Three proposed lower bounds for BeHe⁵⁺ at R = 0.28

In atomic units and in the continuum, h = −∇²/2 − 4/r₁ − 2/r₂, with the centres fixed 0.28 apart. E is its lowest level.
Test these claims.
(a) exp(−4r₁ − 2r₂) has the local energy −10 − 8·cos θ, with θ the angle at the electron. Where r₁ = r₂ = 0.28, θ = 60°, and the electron is mostly closer, so E ≥ −10 − 4.
(b) Give the centres 3/5 and 2/5 of the kinetic energy: E ≥ −8/(3/5) − 2/(2/5).
(c) Each centre binds the electron by at most its own 1s energy, so E ≥ −8 − 2.

Final and intermediate bounds are rounded outwards (lower ones down, upper ones up), with their coefficients and those of P rounded in the safe direction. Gaps come from the printed bounds.

1. A bound that holds. Put ξ = (r₁ + r₂)/0.28, η = (r₂ − r₁)/0.28, x = (1 − η)/2 and ψ = (ξ + c)^σ·e^(βη − pξ)P(x), with σ = 1.68/(2p) − 1. Then hψ/ψ + 2p²/0.28² = (GP/P − f)/(2r₁r₂), where y = 1/(ξ + c),
f = σ[2pc + σ + 1 − 2(p(c² − 1) + cσ)y + (σ − 1)(c² − 1)y²] and GP = x(1 − x)(4(p² − β²)P + 4βP′ − P″) + (1 − 2x)((2β − 0.56)P − P′).
By Barta's inequality, P > 0 and GP ≥ P·max f prove that h is at least −2p²/R², with R the distance between the centres. P comes from the power series, and a polynomial is nonnegative on [0, 1] if its coefficients' running sums are.
At p = 0.755, σ = 1.68/1.51 − 1 ≈ 0.11258, and c = 0.94 gives f ≤ 0.2851 − 0.0040y + 0.0117y² ≤ 0.2862 for 0 < y ≤ 1/1.94.
With β = 0.3, P = 1 − 0.247x + 0.277x² + 0.02x³ has GP − 0.2862P = 0.0008 + 0.0025114x + 0.0003979x² + 0.6262484x³ − 0.5670657x⁴ − 0.038402x⁵, with running sums 0.0008, 0.0033114, 0.0037093, 0.6299577, 0.062892, 0.02449.
So E ≥ −2·0.755²/0.28² ≥ −14.542.

2. A trial state. Take e^(−0.71ξ)Y with Y = 1 + 0.3η + 0.1η². The volume element is (ξ² − η²)dξ dη. So for charges Z₁ and Z₂ and a decay rate w in ξ, ⟨h⟩ = 2⟨w²(ξ² − 1) + (1 − η²)Y′²/Y² − R(Z₁ + Z₂)ξ − R(Z₁ − Z₂)η⟩/(R²⟨ξ² − η²⟩), with separate averages over ξ and η. The weight e^(−1.42ξ) on ξ > 1 gives ⟨ξ⟩ = 121/71 and ⟨ξ²⟩ = 17141/5041. Also
Y² = 1 + 0.6η + 0.29η² + 0.06η³ + 0.01η⁴ and (1 − η²)Y′² = 0.09 + 0.12η − 0.05η² − 0.12η³ − 0.04η⁴.
The weight Y² has mean 412/375 on |η| < 1, and gives ⟨η⟩ = 159/824, ⟨η²⟩ = 1031/2884 and ⟨(1 − η²)Y′²/Y²⟩ = 49/824. So
⟨h⟩ ≈ 2(0.71²·2.40032 + 0.0594660 − 1.68·1.70423 − 0.56·0.192961)/(0.28²(3.40032 − 0.357490)), and ⟨h⟩ ≤ −14.266.

3. The claims.
(a) comes to −14, and is false: the trial state lies at least 0.266 below it. Barta's bound needs the least local energy anywhere, however unlikely the place. On the axis beyond either centre θ = 0, which gives −18.
(b) comes to −18.334 (rounded down), and is sound. The best share for the first is 2/3, which gives −18.
(c) comes to −10, and is false: the trial state lies at least 4.266 below it. Each 1s energy uses the whole kinetic energy, and h has it only once.

Result: −14.542 ≤ E ≤ −14.266. Relative to the trial state's total binding, 14.266, the gaps are 1.9% (local energy) and 28.5% (claim (b)).